Hydrogen at the focus of a hard half spheroid

Let r₁ and r₂ be the distances from z = −2 and z = 2 on the axis. An electron is kept to r₁ + r₂ < 12 and z > 0, with ψ = 0 on the boundary and H = −½∇² − 1/r₂, in atomic units. Enclose E, the lowest level with L_z = 1, in the 3D continuum.

Bounds are rounded outwards (lower ones down, upper ones up), as are the least and greatest ratios before they are added. Gaps come from the printed numbers.

Removing the wall gives E ≥ −1/8. The ball of radius 2 about the nucleus fits inside, so a local-energy bound in it gives E ≤ 1.577. The ball of radius 6 contains the cavity, so a local-energy bound in it gives E ≥ −0.0556.

With ξ, η = (r₁ ± r₂)/4 and ψ = (x + iy) f(ξ)g(η), 2r₁r₂(H − ε)ψ/ψ = α(ξ) + β(η), where
  αf = (1 − ξ²)f″ − 4ξf′ − (8εξ² + 4ξ)f,
  βg = (η² − 1)g″ + 4ηg′ + (8εη² − 4η)g.
For positive f and g that vanish at the wall, min α + min β ≥ 0 proves E ≥ ε, and max α + max β ≤ 0 proves E ≤ ε, since (H − ε)ψ/ψ then has one sign (Barta). Put ξ = 1 + 2t in f and η = 1 − t in g, with derivatives in t from now on. When a quotient's numerator and denominator are expanded in t^j(1 − t)^(n − j), it is a weighted mean of the ratios of their coefficients.

At ε = 0.07:
  αf = −(t + t²)f″ − (2 + 4t)f′ − (4.56 + 10.24t + 2.24t²)f, and a finite α needs f″(1) = −3f′(1),
  f = (1 − t)(11 − 6t − 4t² + 4t³ − t⁴) = 11 − 17t + 2t² + 8t³ − 5t⁴ + t⁵,
  α = (−16.16 + 4.72t + 29.04t² − 33.84t³ + 12.56t⁴ + 1.28t⁵ + 2.24t⁶)/(11 − 6t − 4t² + 4t³ − t⁴),
  with ratios −16.16/11 ≈ −1.469, −92.24/60 ≈ −1.537, −189.76/131 ≈ −1.449, −193.68/148 ≈ −1.309, −109.92/92 ≈ −1.195, −32.32/30 ≈ −1.077, −0.16/4 ≈ −0.040.
  βg = −(2t − t²)g″ − (4 − 4t)g′ − (3.44 − 2.88t − 0.56t²)g, and a finite β needs g″(1) = 0,
  g = (1 − t)(17 − 5t + 2t² − t³ + t⁴) = 17 − 22t + 7t² − 3t³ + 2t⁴ − t⁵,
  β = (29.52 − 17.84t + 46.24t² − 69.6t³ + 34.8t⁴ + 2.32t⁵ + 0.56t⁶)/(17 − 5t + 2t² − t³ + t⁴),
  with ratios 29.52/17 ≈ 1.736, 159.28/97 ≈ 1.642, 399.84/232 ≈ 1.723, 527.36/297 ≈ 1.776, 367.84/215 ≈ 1.711, 136/84 ≈ 1.619, 26/14 ≈ 1.857.
Since −1.54 + 1.61 > 0, E ≥ 0.07.

At ε = 0.1:
  αf = −(t + t²)f″ − (2 + 4t)f′ − (4.8 + 11.2t + 3.2t²)f,
  f = (1 − t)(36 − 13t − 24t² + 21t³ − 7t⁴ + t⁵) = 36 − 49t − 11t² + 45t³ − 28t⁴ + 8t⁵ − t⁶,
  α = (−74.8 + 19.2t + 75.6t² − 110.4t³ + 99.2t⁴ − 47.6t⁵ + 11.2t⁶ − 3.2t⁷)/(36 − 13t − 24t² + 21t³ − 7t⁴ + t⁵),
  with ratios −74.8/36 ≈ −2.0778, −504.4/239 ≈ −2.1105, −1380/654 ≈ −2.1101, −2062.4/966 ≈ −2.1350, −1820.4/837 ≈ −2.1749, −939.2/427 ≈ −2.1995, −258.4/119 ≈ −2.1714, −30.8/14 ≈ −2.2000.
  βg = −(2t − t²)g″ − (4 − 4t)g′ − (3.2 − 2.4t − 0.8t²)g,
  g = (1 − t)(7 − t − t² + t³) = 7 − 8t + 2t³ − t⁴,
  β = (9.6 + 20t − 41.6t² + 21.6t³ + 1.6t⁴ + 0.8t⁵)/(7 − t − t² + t³),
  with ratios 9.6/7 ≈ 1.3714, 68/34 ≈ 2.0000, 134.4/65 ≈ 2.0677, 112.8/62 ≈ 1.8194, 48/30 ≈ 1.6000, 12/6 ≈ 2.0000.
Since −2.077 + 2.068 < 0, E ≤ 0.1.

Polynomials fitted to flatten α and β do better, and are checked exactly. Numerical solutions guide the fits and each ε. The ranges are taken at ε ≈ E, and gaps are relative to the rise 0.210 above the free level. Degree 2 gave no enclosure.
degree | range of α | range of β | lower | upper | relative gap | seconds
3 | 1.2 | 0.87 | 0.05 | 0.26 | 1.0 | 0.1
4 | 0.45 | 0.28 | 0.070 | 0.106 | 0.17 | 0.07
6 | 0.0066 | 0.014 | 0.0849 | 0.0860 | 0.0052 | 0.09
8 | 2.7e-4 | 6.8e-4 | 0.085402 | 0.085448 | 2.2e-4 | 0.1
11 | 1.8e-6 | 5.9e-6 | 0.08542441 | 0.08542479 | 1.8e-6 | 0.1
15 | 2.3e-9 | 8.7e-9 | 0.08542460043 | 0.08542460098 | 2.6e-9 | 0.2
α and β approach the separation constants −1.766 and 1.766 (uncertified).

Varying the wall's ξ:
wall's ξ | lower | upper
2.4 | 0.28183 | 0.28184
3 | 0.08542 | 0.08543
3.8 | −0.01315 | −0.01314
4.6 | −0.05193 | −0.05192